Barta bounds for the 1sσ level of NH⁷⁺ at R = 0.4

An electron in ℝ³ has H = −½Δ − 7/r_A − 1/r_B in atomic units, with A and B fixed 0.4 apart. With ξ = (r_A+r_B)/0.4 and η = (r_B−r_A)/0.4, 1sσ is f(ξ)g(η), where f has no node and g has no node. We enclose its energy E without any integral.

Bounds are rounded outwards (lower ones down, upper ones up). Gaps come from the printed bounds.

The atomic ψ = exp(−7r_A) has Hψ/ψ = −49/2 − 1/r_B, which has no floor. With both cusps, exp(−7r_A − r_B) has Hψ/ψ = −25 − 7cos θ, where AB subtends θ at the electron, so −32 ≤ E ≤ −18.

For E = −(25/2)p², 2r_Ar_B(H−E) acts on fg as the sum of
X = −(ξ²−1)∂² − 2ξ∂ + p²(ξ²−1) − 3.2ξ and Y = −(1−η²)∂² + 2η∂ + p²(1−η²) − 2.4η.
X's lowest eigenvalue α and Y's lowest β grow with p and cancel at 1sσ, so α + β ≥ 0 at some p proves E ≥ −(25/2)p². By Barta's inequality they lie within the ranges of Xf/f and Yg/g for positive trial functions.

From below, take p = 1.49, t = (ξ−1)/(ξ+1) in [0,1), and f = (ξ+1)^(0.08) e^(−1.49ξ). Then Xf/f has the term (2.98×1.08 − 3.2)ξ ≥ 0.0184, and the rest is −0.318 − 0.006t, which runs from −0.318 at t = 0 to −0.325 at 1. Adding the ξ term's 0.0184, α ≥ −0.31.
Put g = exp(∫v dη) with v = 1.2 + 0.2η. Then Yg/g = 2.220 − 2.4η − 2.220η² − (1−η²)(1.64 + 0.48η + 0.04η²) + 2η(1.2 + 0.2η)
= 0.580 − 0.48η − 0.220η² + 0.48η³ + 0.04η⁴,
whose turning and end values are 0.400 at η = −1, 0.709 at −0.45, 0.310 at 0.72 and 0.400 at 1. So β ≥ 0.31, α + β ≥ 0, and E ≥ −(25/2)(1.49)² ≥ −27.76. Here and below, coefficients are shown rounded, but each step and value uses the exact ones.

From above, take p = 1.466, and f = (ξ+1)^(0.091) e^(−1.466ξ)h(t). Then Xf/f has the term (2.932×1.091 − 3.2)ξ ≤ −0.001188, and the rest is −0.3578 − 0.0083t − [t(1−t)²h″ + (1 − 7.682t + 0.818t²)h′]/h. Put h = exp(∫v dt) with v = 0.001. That makes the rest
−0.3588 − 0.0006t − 0.0008t² − (1×10⁻⁶)t³,
which runs from −0.3588 at t = 0 to −0.3602 at 1. Adding the ξ term's −0.001188, α ≤ −0.360.
Put g = exp(∫v dη) with v = 1.33 + 0.048η. Then Yg/g = 2.1492 − 2.4η − 2.1492η² − (1−η²)(1.8169 + 0.1277η + 0.0023η²) + 2η(1.33 + 0.048η)
= 0.3323 + 0.1323η − 0.2386η² + 0.1277η³ + 0.0023η⁴,
whose turning and end values are −0.1640 at η = −1, 0.3553 at 0.42, 0.3517 at 0.80 and 0.3560 at 1. So β ≤ 0.356, α + β ≤ −0.004, and E ≤ −(25/2)(1.466)² ≤ −26.86.

At p = 1.49, β's floor 0.31 becomes −2.00 without the coefficient 1.2 and 0.00 without the coefficient 0.2. Without (ξ+1)^(0.08), Xf/f would fall like −0.22ξ and give no bound.

Tuning p and the polynomials in the two exponents, of the listed degrees in t and η, gives these bounds on E. It starts from a fit to the finite-difference results below. The slack is how far the floors lie under α and β at the true p.
degrees | lower | upper | gap/(−E) | slack under α, β | time
0, 0 | −89.8 | −8.8 | 300% | 0.007, 3 | 3 ms
0, 1 | −32.1 | −26.7 | 20% | 0.007, 0.4 | 30 ms
1, 2 | −27.51 | −26.90 | 2.3% | 0.0001, 0.05 | 80 ms
1, 3 | −27.09 | −26.97 | 0.44% | 0.0001, 0.01 | 70 ms
2, 4 | −27.012 | −26.990 | 0.081% | 2×10⁻⁶, 0.001 | 90 ms
3, 6 | −26.99850 | −26.99834 | 0.00059% | <10⁻⁶, 7×10⁻⁶ | 0.1 s
4, 8 | −26.998454 | −26.998407 | 0.00017% | <10⁻⁶, 2×10⁻⁶ | 0.1 s

Finite differences, uncertified, give E ≈ −26.9984 and α = −β ≈ −0.3504. At degree 2, the best Yg/g touches its floor at −1.00 (weight 0.12) and 0.74 (weight 0.88), the weights being the Lagrange multipliers of the search for the highest floor. As a distribution these have ⟨η⟩ = 0.53 and ⟨η²⟩ = 0.60, against the true 0.63 and 0.53.